The terms of spin 0 of h¹⁶ with a reversed quadrupole force: a test of Hund's first rule by pair counting

16 electrons occupy the 22 states of one l = 5 shell, without spin–orbit coupling. With n_λ the number of pairs of orbital angular momentum λ,
H = 100 n₀ − 84 n₁ − 49 n₂ − 72 n₃ − 14 n₄ − 6 n₅ + 49 n₆ + 41 n₇ + 59 n₈ − 18 n₉ − 39 n₁₀,
scaled and rounded from Coulomb repulsion on a sphere's surface, with the monopole part dropped and the quadrupole part reversed. Bound E, the lowest of the 491 terms of spin 0, and compare it with the term that Hund's rules pick.

Bounds are rounded outwards (lower ones down, upper ones up), the certificate's collected terms down, and the distance to Hund's term down. Gaps and percentages come from the printed numbers.

Hund's term ⁷U occurs once and contains the determinant with m = 5, …, −5 up and m = 5, 4, 3, 2, 1 down. That has n₀ = 5/11, n₁ = 48/11, n₂ = 25/11, n₃ = 413/39, n₄ = 45/11, n₅ = 52/3, n₆ = 65/11, n₇ = 420/17, n₈ = 85/11, n₉ ≈ 33.01 and n₁₀ = 105/11, so, from the unrounded numbers, E(⁷U) ≈ −564.199. Likewise m = 5, 4, 3, 2, 1, 0, −1, −2 up and m = 5, 4, 3, 2, 1, 0, −1, −2 down is a ¹(L = 24) state with n₀ = 5/11, n₁ = 45/11, n₂ = 25/11, n₃ = 105/11, n₄ = 45/11, n₅ = 15, n₆ ≈ 6.24, n₇ ≈ 22.57, n₈ ≈ 9.19, n₉ ≈ 32.79 and n₁₀ ≈ 13.75, so, from the unrounded numbers, E ≤ −597.3.

Minimizing ⟨H⟩ over mean n_λ ≥ 0, under conditions that every state obeys, bounds E from below. Of the 120 pairs, spin 0 makes Y = n₁ + n₃ + n₅ + n₇ + n₉ = S(S + 1)/2 + 3·16·14/8 = 84 triplets. So E ≥ −8820.0, at n₁ = 84 and n₂ = 36. The squares of the charge and spin multipoles of rank k ≤ 10 can't be negative: G_k = 16 + 2 Σ R_k n_λ ≥ 0 and G′_k = 48 + 2 (Σ_(λ odd) − 3 Σ_(λ even)) R_k n_λ ≥ 0, with the 6j symbol R_k = 11(−1)^λ{5 5 λ; 5 5 k}. The six holes form pairs too. In a channel of w = 2λ + 1 (singlet) or 3(2λ + 1) (triplet) states, reordering the operators counts h_λ = n_λ + w(1 − 2·16/22) ≥ 0 of them, so n₀ ≥ 5/11, n₁ ≥ 45/11, n₂ ≥ 25/11, n₃ ≥ 105/11, n₄ ≥ 45/11, n₅ ≥ 15, n₆ ≥ 65/11, n₇ ≥ 225/11, n₈ ≥ 85/11, n₉ ≥ 285/11 and n₁₀ ≥ 105/11. With v particles unpaired (the seniority), the quasi-spin Casimir gives n₀ = (16 − v)(8 − v)/44. The levels divide into 1 with v = 0, 5 with v = 2, 70 with v = 4 and 415 with v = 6, so n₀ ≤ 32/11.

Each step imposes the violated condition that raises the bound most. Only the closest runners-up are named, and bounds come from the unrounded minima.
1. Imposing n₇ ≥ 225/11 gives E ≥ −6263.2, at n₁ = 699/11, n₂ = 36 and n₇ = 225/11. In its place, G₁ (which was −211) would give −6516.0, G′₁₀ (which was −217) would give −6847.1 and n₉ ≥ 285/11 would give −7110.0.
2. Imposing n₉ ≥ 285/11 gives E ≥ −4553.2, at n₁ = 414/11, n₂ = 36, n₇ = 225/11 and n₉ = 285/11. In its place, G₁ (which was −174) would give −4787.6, n₅ ≥ 15 would give −5093.2 and G′₁₀ (which was −183) would give −5211.5.
3. Imposing n₅ ≥ 15 gives E ≥ −3383.2, at n₁ = 249/11, n₂ = 36, n₅ = 15, n₇ = 225/11 and n₉ = 285/11. In its place, n₈ ≥ 85/11 would give −3718.7.
4. G′₂ = 48 − (1170 n₀ − 351 n₁ + 831 n₂ − 176 n₃ + 180 n₄ + 55 n₅ − 447 n₆ + 198 n₇ − 522 n₈ + 45 n₉ + 675 n₁₀)/195 is −95.6 there. Imposing G′₂ ≥ 0 gives E ≥ −2380.5, at n₁ = 249/11, n₂ ≈ 7.35, n₄ ≈ 28.65, n₅ = 15, n₇ = 225/11 and n₉ = 285/11. In its place, n₈ ≥ 85/11 would give −2548.7.
5. Imposing n₈ ≥ 85/11 gives E ≥ −2108.0, at n₁ = 249/11, n₂ ≈ 15.68, n₄ ≈ 12.59, n₅ = 15, n₇ = 225/11, n₈ = 85/11 and n₉ = 285/11. In its place, G′₁₀ (which was −44) would give −2114.2.
6. G′₅ = 48 + (156 n₀ − 26 n₁ − 22 n₂ + 24 n₃ − 40 n₄ − 11 n₅ + 59 n₆ + 2 n₇ − 66 n₈ − 15 n₉ − 9 n₁₀)/26 is −46.6 there. Imposing G′₅ ≥ 0 gives E ≥ −1804.2, at n₁ ≈ 16.23, n₃ ≈ 6.41, n₅ = 15, n₆ ≈ 4.37, n₇ = 225/11, n₈ = 85/11, n₉ = 285/11 and n₁₀ ≈ 23.90. In its place, G₃ (which was −40) would give −1865.2.
7. G₁₀ = 16 + (352716 n₀ − 293930 n₁ + 203490 n₂ − 116280 n₃ + 54264 n₄ − 20349 n₅ + 5985 n₆ − 1330 n₇ + 210 n₈ − 21 n₉ + n₁₀)/176358 is −17.0 there. Imposing G₁₀ ≥ 0 gives E ≥ −1752.0, at n₁ ≈ 15.41, n₂ ≈ 13.96, n₃ ≈ 7.22, n₅ = 15, n₆ ≈ 6.44, n₇ = 225/11, n₈ = 85/11, n₉ = 285/11 and n₁₀ ≈ 7.87. In its place, n₄ ≥ 45/11 would give −1754.8.
8. G₁ = 16 − (30 n₀ + 29 n₁ + 27 n₂ + 24 n₃ + 20 n₄ + 15 n₅ + 9 n₆ + 2 n₇ − 6 n₈ − 15 n₉ − 25 n₁₀)/15 is −30 there. Imposing G₁ ≥ 0 gives E ≥ −1617.8, at n₁ ≈ 2.80, n₃ ≈ 19.83, n₄ ≈ 11.73, n₅ = 15, n₆ ≈ 0.483, n₇ = 225/11, n₈ ≈ 8.49, n₉ = 285/11 and n₁₀ ≈ 15.30. In its place, G′₁₀ (which was −33) would give −1681.4.
9. G′₁ = 48 + (90 n₀ − 29 n₁ + 81 n₂ − 24 n₃ + 60 n₄ − 15 n₅ + 27 n₆ − 2 n₇ − 18 n₈ + 15 n₉ − 75 n₁₀)/15 is −19.9 there. Imposing G′₁ ≥ 0 gives E ≥ −1494.9, at n₁ ≈ 6.97, n₂ ≈ 3.16, n₃ ≈ 13.22, n₄ ≈ 7.98, n₅ = 15, n₆ ≈ 3.22, n₇ = 225/11, n₈ = 85/11, n₉ ≈ 28.36 and n₁₀ ≈ 13.91. In its place, n₀ ≥ 5/11 would give −1542.7.
10. Imposing n₀ ≥ 5/11 gives E ≥ −1438.3, at n₀ = 5/11, n₁ ≈ 6.52, n₂ ≈ 1.49, n₃ ≈ 13.73, n₄ ≈ 10.02, n₅ = 15, n₆ ≈ 2.35, n₇ = 225/11, n₈ = 85/11, n₉ ≈ 28.30 and n₁₀ ≈ 13.96. In its place, n₆ ≥ 65/11 would give −1444.7.
11. Imposing n₆ ≥ 65/11 gives E ≥ −1372.0, at n₀ = 5/11, n₁ ≈ 9.42, n₂ ≈ 5.74, n₃ ≈ 10.46, n₄ ≈ 2.42, n₅ = 15, n₆ = 65/11, n₇ = 225/11, n₈ = 85/11, n₉ ≈ 28.67 and n₁₀ ≈ 13.75. In its place, G₇ (which was −2.2) would give −1426.3.
12. Imposing n₄ ≥ 45/11 gives E ≥ −1309.4, at n₀ = 5/11, n₁ ≈ 8.17, n₂ ≈ 4.29, n₃ ≈ 11.87, n₄ = 45/11, n₅ = 15, n₆ = 65/11, n₇ = 225/11, n₈ = 85/11, n₉ ≈ 28.51 and n₁₀ ≈ 13.53. In its place, G₃ (which was −6.5) would give −1328.0.
13. G₃ = 16 − (2730 n₀ + 2184 n₁ + 1232 n₂ + 129 n₃ − 805 n₄ − 1260 n₅ − 1036 n₆ − 168 n₇ + 924 n₈ + 1260 n₉ − 900 n₁₀)/1365 is −2.34 there. Imposing G₃ ≥ 0 gives E ≥ −1302.1, at n₀ = 5/11, n₁ = 591/88, n₂ ≈ 4.29, n₃ ≈ 13.51, n₄ = 45/11, n₅ = 15, n₆ = 65/11, n₇ = 225/11, n₈ = 85/11, n₉ ≈ 28.32 and n₁₀ ≈ 13.53.
Now all 32 hold. For a certificate, subtract the conditions with rounded multipliers, collect terms, and give all 120 pairs the lowest coefficient:
H ≥ H − 80.3808 h₇ − 49.7308 h₅ − 104.065 h₈ − 16.6962 G₁ − 5.07692 G′₁ − 152.75 h₀ − 91.0077 h₆ − 29.6154 h₄ − 3.15 G₃ − 6.65385 (Y − 84)
≥ 3920.3039 − 43.5192 n₀ − 43.5192 n₁ − 43.5192 n₂ − 43.5192 n₃ − 43.5192 n₄ − 43.5193 n₅ − 43.5193 n₆ − 43.5193 n₇ − 43.5189 n₈ − 43.5193 n₉ − 43.5194 n₁₀
≥ 3920.3039 − 120·43.5194 ≥ −1302.1.

The best S = 0 vector in 1,525 determinants, with n_λ ≈ 0.55, 5.77, 3.40, 12.78, 4.80, 15.98, 5.98, 20.55, 8.21, 28.91, 13.05, gives E ≤ −1087.7. Its excess of 214.4 over −1302.1 comes from the certificate's terms (multiplier times value in the unrounded state), led by 104.065·0.487 for h₈ (24%), 49.7308·0.982 for h₅ (23%), 16.6962·2.40 for G₁ (19%), 29.6154·0.712 for h₄ (10%) and 5.07692·3.15 for G′₁ (7%). The linear program (8 ms) leaves a gap of 41% of 523.5, that vector's distance to ⁷U. For O cubic in the fermion operators, O†O + OO† ≥ 0 has no three-body part. These T1 and T2 conditions (0.2 s) raise the bound to −1213.6 (gap 24%).
So −649.5 ≤ E − E(⁷U) ≤ −523.5, with the lower bound from the run with T1 and T2, whose own certificate isn't printed. The trial state proves that ⁷U isn't the ground term.

Lower and upper bounds on the lowest term of each spin, measured from ⁷U:
S | how many | linear program | + T1, T2 | at most
3 | 32 | −430.3 | −326.7 | −249.3
2 | 278 | −716.9 | −549.6 | −356.9
1 | 724 | −731.3 | −657.5 | −560.4
0 | 491 | −738.0 | −649.5 | −523.5
These bounds leave S = 1 or 0 open for the ground state.